A donor in a parabolic dot

The confinement has ω_x = 0.5, ω_y = 0.5 and ω_z = 0.1. In effective atomic units and without spin, H = ½p² + 0.125x² + 0.125y² + 0.005z² − 1/r. Enclose E, the lowest level with L_z = m = 0 and even parity under z → −z, in the 3D continuum.

Bounds, including intermediate ones, are rounded outwards (lower ones down, upper ones up). Gaps and percentages come from the printed numbers.

Expanded, H = H₀ − 1/r with H₀ = ½p² + 0.125ρ² + 0.005z², where ρ² = x² + y². Its transverse frequency is 0.5. Its spectrum in the sector starts at E₀ = 0.5 + 0.5·0.1 = 0.55.

Dropping the harmonic terms leaves the Coulomb level n = 1, so E ≥ −1/2. Giving 0.42p² to the attraction puts its level n = 1 at −0.5/0.84. Then H₀ − 0.42p² starts at 0.55·√0.16 ≥ 0.2200. Together, E ≥ −0.3753. From above, the trial function e^(−λr) with nℓ = 1s has ⟨H⟩ = 0.5λ² − λ + 0.255/λ², and λ = 1.3 gives E ≤ −0.3041.

To prove E ≥ ε, show that H − ε has no negative eigenvalue. For a share t of the kinetic energy, write H − ε = [t(p² + λ²)/2 − 1/r] + W. The bracket is diagonal in the Sturmians, which are Coulomb functions with the common exponent λ and ⟨1/r⟩ = 1. Its entries are tλn − 1, with n = radial nodes + ℓ + 1, so only the first few are negative. If W ≥ 0, then W ≥ WP(PWP)⁻¹PW for any projector P (Aronszajn), and with P on a few Sturmians that leaves a finite matrix. For one function φ, with w = ⟨s, Wφ⟩ on each Sturmian s, the determinant changes sign, so that one negative eigenvalue is lifted, if ⟨φ, Wφ⟩ + Σw²/(tλn − 1) < 0. Sturmians left out of a table have w = 0.

Take t = 0.603, λ = 1.5 and ε = −0.3335. Then H₀ − 0.3015p² starts at 0.55·√0.397 ≥ 0.34654. That is at least ε + tλ²/2 = 0.344875, so W ≥ 0. For the single Sturmian φ with nℓ = 1s,
  Wφ = [0.5955/r − 0.7915 + 0.125ρ² + 0.005z²]φ.
The table has each operator's element between s and φ at λ = 1. By scaling, w is their sum with the weights −0.7915/1.5 ≈ −0.52767, 0.125/1.5³ ≈ 0.037037 and 0.005/1.5³ ≈ 0.0014815, plus 0.5955 for s = φ.
s (nℓ) | overlap | ρ² | z² | w | tλn − 1 | w²/(tλn − 1)
1s | 1 | 2 | 1 | 0.1434 | −0.0955 | −0.2153
2s | −√2/2 | −3√2 | −3√2/2 | 0.2128 | 0.809 | 0.05598
3s | 0 | 2√3 | √3 | 0.1309 | 1.7135 | 0.01000
3d | 0 | −√6 | √6 | −0.08709 | 1.7135 | 0.004426
4s | 0 | −1 | −1/2 | −0.03778 | 2.618 | 5.5e-4
4d | 0 | 1 | −1 | 0.03556 | 2.618 | 4.8e-4
The last column and ⟨φ, Wφ⟩ = 0.1434 add up to −4.6e-4 < 0. That lifts the bracket's only negative entry, so E ≥ −0.3335.

A mixture φ = Σ c·s does better, at t = 0.6, λ = 1.5 and ε = −0.329. Then H₀ − 0.3p² starts at 0.55·√0.4 ≥ 0.34785. That covers ε + tλ²/2 = 0.346. With ⟨X⟩ for ⟨s, Xφ⟩ at λ = 1.5,
  w = ⟨s, Wφ⟩ = 0.6·n·c − 0.796⟨1⟩ + 0.125⟨ρ²⟩ + 0.005⟨z²⟩.
s (nℓ) | c | ⟨1⟩ | ⟨ρ²⟩ | ⟨z²⟩ | w | tλn − 1 | w²/(tλn − 1)
1s | 20 | 14.276 | 13.340 | 6.6698 | 2.337 | −0.1 | −54.62
2s | −2 | −11.278 | −27.632 | −13.816 | 3.054 | 0.8 | 11.66
3s | −1 | −0.3670 | 18.51 | 9.255 | 0.8522 | 1.7 | 0.4272
3d | 0 | 0 | −15.46 | 15.46 | −1.855 | 1.7 | 2.024
4s | 0 | 1.1547 | 2.4408 | 1.2204 | −0.6079 | 2.6 | 0.14
4d | 0 | 0 | 3.256 | −3.256 | 0.3907 | 2.6 | 0.059
5s | 0 | 0 | −7.306 | −3.653 | −0.9315 | 3.5 | 0.25
5d | 0 | 0 | 4.193 | −4.193 | 0.5032 | 3.5 | 0.072
6s | 0 | 0 | 2.095 | 1.048 | 0.2671 | 4.4 | 0.016
6d | 0 | 0 | −1.568 | 1.568 | −0.1882 | 4.4 | 0.0080
Here Σ cw = 39.78 and the last column sums to −39.96. Their total is negative, so E ≥ −0.329.

Now P takes all Sturmians with n ≤ N. The upper bound is Rayleigh–Ritz's in the same shells, with its own λ, and both are checked in interval arithmetic.
N | functions | λ | t | lower | upper | gap/binding | seconds, given λ
1 | 1 | 1.4 | 0.663 | −0.3318 | −0.304 | 0.032 | 0.02
2 | 2 | 1.9 | 0.415 | −0.3302 | −0.3186 | 0.013 | 0.03
3 | 4 | 1.5 | 0.6 | −0.32795 | −0.3264 | 0.0018 | 0.02
5 | 9 | 1.5 | 0.6 | −0.327567 | −0.327452 | 1.3e-4 | 0.02
7 | 16 | 2 | 0.38 | −0.3275111 | −0.3274976 | 1.5e-5 | 0.02
10 | 30 | 2.5 | 0.2565 | −0.32750292 | −0.32750278 | 1.6e-7 | 0.03
The binding energy obeys 0.87750278 ≤ E₀ − E ≤ 0.87750292, and relative gaps use its lower end. The earlier lower bounds fall short of the best upper one by 20% (free atom), 5.4% (shared kinetic energy), 0.68% (one-function projection) and 0.17% (mixture). For a host like ZnSe (mass 0.16, permittivity 9) the energy unit is 53.8 meV, so this level lies about 47.2 meV below E₀.

Perturbation theory from −1/2 adds 0.255 at first order, and −0.2330 (ℓ = 0) and −0.048 (ℓ = 2) at second order. Its total, −0.526, is below the best lower bound by 23% of the binding energy.

Keeping only the lowest angular momenta, at N = 7 and the same λ, with t searched afresh:
max ℓ | its weight in ψ at N = 10 (uncertified) | lower | upper
0 | 0.9941 | −0.3286 | −0.3209
2 | 0.0058 | −0.327527 | −0.32731
4 | 1.0e-4 | −0.3275113 | −0.327491

The best Ritz function's moments (uncertified), with the first trial's in brackets, are ⟨1/r⟩ ≈ 1.20 (1.30), ⟨ρ²⟩ ≈ 1.07 (1.18) and ⟨z²⟩ ≈ 0.722 (0.592).

Other levels, bounded the same way:
sector | level | lower | upper | level − E ≥ | ≤
m = 0, odd in z | 1 | 0.27642 | 0.27643 | 0.60392 | 0.60394
m = 1, even in z | 1 | 0.55217 | 0.55220 | 0.87967 | 0.87971
m = 1, odd in z | 1 | 0.84241 | 0.84242 | 1.16991 | 1.16993

The sector's lowest level of H + gρ² is concave in g, and its slope is the mean ⟨ρ²⟩. So the chords between lower bounds at ±g and E ≤ −0.32750278 enclose that mean.
g | lower at g | lower at −g | mean ≥ | ≤
0.04 | −0.28656147 | −0.37242448 | 1.023 | 1.124
0.004 | −0.32325160 | −0.33179341 | 1.0627 | 1.0727
0.0004 | −0.32707605 | −0.32793024 | 1.0668 | 1.0687